Ground-state phase diagram of the 3-state Potts model on the centred rectangular lattice

The infinite centred rectangular lattice consists of the integer points (x, y) with x + y even, with metric R² = x² + 2y². Each site has one of 3 colours s, and H = Σ J δ(sᵢ, sⱼ), counting each pair once, with couplings labelled by symmetry class.

class | R² | example | pairs per site
1 | 3 | (0,0) to (1,1) | 2
3 | 8 | (0,0) to (0,2) | 1
5 | 12 | (0,0) to (2,2) | 2

Bound the ground-state energy per site, E₀, for all real J₁, J₃ and J₅.

With spatial averages P = ⟨δ(sᵢ, sⱼ)⟩, the energy per site is E = 2J₁P₁ + J₃P₃ + 2J₅P₅. An inequality that holds in every state of a small cluster can be averaged over all the cluster's symmetry images. That makes it a linear constraint on these moments in any configuration, periodic or not. Below, a, b, c, … are the values on a cluster's sites, in order, and brackets give the classes of their pairs.

On the straight row a (0,0), b (1,1), c (2,2) [ab, bc in class 1; ac in 5], weights 1, −1, 1 give ⟨Σ N²⟩ = 3 − 4P₁ + 2P₅ ≥ 1, or L₁ = 1 − 2P₁ + P₅ ≥ 0. Here N is the total weight of the sites of one colour, and 3 integers with a given sum have the least Σ N² when as equal as possible.
On the triangle a (0,0), b (1,1), c (0,2) [ab, bc in 1; ac in 3], weights 1, −1, 1 give ⟨Σ N²⟩ = 3 − 4P₁ + 2P₃ ≥ 1, or L₂ = 1 − 2P₁ + P₃ ≥ 0.
On a (1,−1), b (0,0), c (2,0), d (1,1), e (0,2), with [ab] for δ(a, b), add these lines, whose means follow the arrows:
  [ab] + [ac] + [bd] + [cd] → 4P₁
  [ad] + [be] → 2P₃
  −[ce] → −P₅
Over 3⁵ states the least sum is 0, so L₃ = 4P₁ + 2P₃ − P₅ ≥ 0.

These, with the obvious P₁ ≥ 0, P₃ ≥ 0, 1 − P₃ ≥ 0, P₅ ≥ 0 and 1 − P₅ ≥ 0, enclose a polytope with 9 vertices. As E is linear, its least value at a vertex bounds E₀ from below.

vertex | k with Lₖ = 0 | P₁ | P₃ | P₅ | E
I | 1, 2 | 1 | 1 | 1 | 2J₁ + J₃ + 2J₅
II | 2 | 1/2 | 0 | 1 | J₁ + 2J₅
III | – | 0 | 1 | 1 | J₃ + 2J₅
IV | – | 0 | 1 | 0 | J₃
V | 3 | 0 | 0 | 0 | 0
VI | 1 | 1/2 | 1 | 0 | J₁ + J₃
VII | 1, 2 | 1/2 | 0 | 0 | J₁
VIII | 3 | 1/4 | 0 | 1 | (J₁ + 4J₅)/2
IX | 3 | 0 | 1/2 | 1 | (J₃ + 4J₅)/2

Periodic structures realize these:
I: colour 1 everywhere.
II: colour 1 where x − y ≡ 0 mod 4; otherwise colour 2 (2-site cell).
III: colour 1 where x ≡ 0 mod 2; otherwise colour 2 (2-site cell).
IV: colour 1 where x ≡ 0 mod 3; colour 2 for 1; otherwise colour 3 (3-site cell).
V: colour 1 where y ≡ 0 mod 3; colour 2 for 1; otherwise colour 3 (3-site cell).
VI: colour 1 where x ≡ 0, 1 mod 4; otherwise colour 2 (4-site cell).
VII: colour 1 where y ≡ 0, 1 mod 4; otherwise colour 2 (4-site cell).
VIII: colour 1 at (0,0); colour 2 at (1,1); otherwise colour 3, with periods (2,2), (2,−2) (4-site cell).
IX: colour 1 at (0,0); colour 2 at (0,2); otherwise colour 3, with periods (2,2), (2,−2) (4-site cell).

As all 9 are realized, the bound is always exact. A realized vertex is a ground state wherever no adjacent vertex (in brackets) is lower, for example:
III: J₁ ≥ 0 (I), J₅ ≤ 0 (IV), J₃ ≤ 0 (IX).
IV: J₅ ≥ 0 (III), J₃ ≤ 0 (V), J₁ ≥ 0 (VI).
V: J₃ ≥ 0 (IV), J₁ ≥ 0 (VII), J₁ + 4J₅ ≥ 0 (VIII), J₃ + 4J₅ ≥ 0 (IX).
VI: J₁ + 2J₅ ≥ 0 (I), J₁ ≤ 0 (IV), J₃ ≤ 0 (VII).
VII: J₁ + J₃ + 2J₅ ≥ 0 (I), J₅ ≥ 0 (II), J₁ ≤ 0 (V), J₃ ≥ 0 (VI).
VIII: J₁ ≥ 0 (II), J₁ + 4J₅ ≤ 0 (V), J₃ ≥ J₁ (IX).
IX: J₃ ≥ 0 (III), J₃ + 4J₅ ≤ 0 (V), J₁ ≥ J₃ (VIII).

The last table starts from the box in which each moment has its own range, and admits the Lₖ by cluster size. It counts the region's vertices and those that a structure realizes. The searches whose results were kept took 0.1 s, with candidate clusters and inequalities already listed.

inequalities | vertices | realized | relative volume
none | 8 | 4 | 1.55
up to 3 sites | 8 | 7 | 1.03
up to 5 sites | 9 | 9 | 1.00